Moment hierarchy for the transverse-field Ising ferromagnet on the stacked triangular kagome lattice, J = (−1, −1, −1, −1), h = 3.5

Spins 1/2 with Pauli matrices X, Y, Z sit on the infinite stacked triangular kagome lattice (identical layers directly above each other). Its 3D cell has nine sites (A1 to A3, B1 to B6), and B5(0,−1,0) is B5 shifted by (0,−1,0) cells. Each cell's 27 bonds form four symmetry classes:
class 1, J₁ = −1: A1–B1, A1–B3, A1–B5(0,−1,0), A1–B6(0,−1,0), A2–B1, A2–B2, A2–B4, A2–B5, A3–B2, A3–B3, A3–B4(−1,0,0), A3–B6(−1,0,0) (in a layer, making sheets)
class 2, J₂ = −1: B1–B2, B1–B3, B2–B3, B4–B5, B4–B6, B5–B6 (in a layer, making triangles)
class 3, J₃ = −1: A1–A1(0,0,1), A2–A2(0,0,1), A3–A3(0,0,1) (between layers, making chains)
class 4, J₄ = −1: B1–B1(0,0,1), B2–B2(0,0,1), B3–B3(0,0,1), B4–B4(0,0,1), B5–B5(0,0,1), B6–B6(0,0,1) (between layers, making chains)
H = Σ J ZᵢZⱼ − h Σ Xᵢ counts each bond once, with h = 3.5. Bound the ground-state energy per site, e.

Bounds and proved ranges are rounded outwards (lower ends down, upper ends up). Gaps and percentages come from the printed numbers.

Let z₁, z₂, z₃, z₄ be the means of ⟨ZZ⟩ over each class and x(A), x(B) those of ⟨X⟩ over each letter's sites. Then e = −(4/3)z₁ − (2/3)z₂ − (1/3)z₃ − (2/3)z₄ − (7/6)x(A) − (7/3)x(B). A site's X term anticommutes with its half of its bonds, of norm 3 at an A site and 3 at a B site. Their squares add, so e ≥ −(1/3)√(3.5² + 3²) − (2/3)√(3.5² + 3²) ≥ −4.6098.

Any state bounds e from above. These repeat a unit along the given cell vectors, perhaps with commuting or disjoint gates on top, so that interval arithmetic can evaluate them on the infinite lattice.
optimized unit | repeated by | e ≤
nine unentangled spins | (1,0,0) (0,1,0) (0,0,1) | −4.0208
nine spins with 27 commuting gates exp(−iθSᶻSᶻ), one a bond, in local axes | (1,0,0) (0,1,0) (0,0,1) | −4.0389
one 16-site and one 11-site cluster | (1,0,0) (0,1,1) (0,0,3) | −4.0329
one 16-site and one 11-site cluster joined by six 4-site and one 3-site gate | (1,0,1) (1,−1,−1) (0,0,3) | −4.0381

The matrix ⟨P†Q⟩ over any list of operators is positive semidefinite in every state. A ground state averaged over symmetries keeps its energy, so entries can be equated under translations and 24 point operations, and many vanish or coincide by spin symmetries and time reversal. Optimizing over the remaining entries, or moments, is a semidefinite program, whose dual certificate is verified in interval arithmetic. Lists are centred on A1 and B1, with 1 included, and reach is the sum of an operator's sites' distances from the centre, in bonds. For example, with A1, B1, A1(0,0,1), B3 as sites 0 to 3, the matrix's real part includes
P \ Q | Z₀ | Z₁ | Z₂ | Z₃ | iY₀
Z₀ | 1 | z₁ | z₃ | z₁ | x(A)
Z₁ | z₁ | 1 | ⟨Z₁Z₂⟩ | z₂ | 0
Z₂ | z₃ | ⟨Z₁Z₂⟩ | 1 | ⟨Z₁Z₂⟩ | 0
Z₃ | z₁ | z₂ | ⟨Z₁Z₂⟩ | 1 | 0
iY₀ | x(A) | 0 | 0 | 0 | 1

rung | operators added (how many at each centre) | moments | e ≥ | relative gap to −4.0389 | seconds
1 | X, Y, Z to reach 1 (21+21); H's own bond strings to reach 1 (6+6) | 54 | −4.1750 | 3.4% | <0.1
2 | X, Y, Z to reach 2 (69+66); H's own bond strings to reach 5 (96+91) | 639 | −4.0982 | 1.5% | 0.5
3 | other Pauli strings on bonds to reach 2 (64+72) | 1375 | −4.0660 | 0.67% | 2
4 | X, Y, Z to reach 5 (543+513) | 4424 | −4.0524 | 0.33% | 48

Starting from rung 3's −4.0660, each group of operators is either dropped or extended by one shell, and the extensions' gains were used to choose rung 4:
operators | e ≥ if dropped | next reach (how many) | moments | e ≥ if extended
X, Y, Z | −4.1136 | 3 (159+150) | 1996 | −4.0568
H's own bond strings | −4.0665 | 6 (112+106) | 1526 | −4.0658
other Pauli strings on bonds | −4.0982 | 3 (272+264) | 3124 | −4.0536
Dropping X, Y, Z costs most, 0.0476 or 176% of that rung's gap. Of the extensions that were run, that of other Pauli strings on bonds gains most, 0.0124 or 46% of that rung's gap.

Rung 4 raises the −4.6098 found by hand to −4.0524, with a separate certificate that isn't printed. So −4.0524 ≤ e ≤ −4.0389, which is 0.0181 to 0.0316 below the unentangled state's −4.0208. Quantum Monte Carlo on 2592 sites at temperature 1/10 gives an uncertified −4.0415 ± 0.0010. Minimizing and maximizing a mean under rung 3 and e ≤ −4.0389 bounds it too.
symmetry-averaged mean | rung 4, uncertified | best trial state | proved range
z₁ | 0.632 | 0.641 | 0.488 to 0.739
z₂ | 0.634 | 0.642 | 0.479 to 0.751
z₃ | 0.632 | 0.640 | not run
z₄ | 0.631 | 0.640 | not run
x(A) | 0.616 | 0.605 | not run
x(B) | 0.616 | 0.605 | 0.511 to 0.737
ZZ on A1–A1(0,0,2) (2 steps) | 0.608 | not run | 0.380 to 0.782
ZZ on A1–B1(0,0,1) (2 steps) | 0.615 | not run | 0.460 to 0.734
ZZ on A1–B1(0,0,2) (3 steps) | 0.604 | not run | 0.435 to 0.737
ZZ on A1–B2(0,0,1) (3 steps) | 0.609 | not run | not run
ZZ on A1–B2(0,0,2) (4 steps) | 0.603 | not run | not run

At other values of h, rung 3 and a state with commuting gates, its repeating unit and angles chosen afresh for each row, give these bounds, beside some of the rung's uncertified means:
h | e ≥ | e ≤ | relative gap | x(A) | x(B) | ZZ on A1–A1(0,0,2)
0.5 | −3.0209 | −3.0208 | 0.0033% | 0.08 | 0.08 | 0.99
1.5 | −3.1896 | −3.1879 | 0.053% | 0.26 | 0.26 | 0.94
2.5 | −3.5351 | −3.5243 | 0.31% | 0.44 | 0.44 | 0.81
4.5 | −4.7882 | −4.7395 | 1.0% | 0.82 | 0.81 | 0.33
5.5 | −5.6764 | −5.6436 | 0.58% | 0.94 | 0.94 | 0.10
7.5 | −7.6124 | −7.5807 | 0.42% | 0.98 | 0.98 | 0.02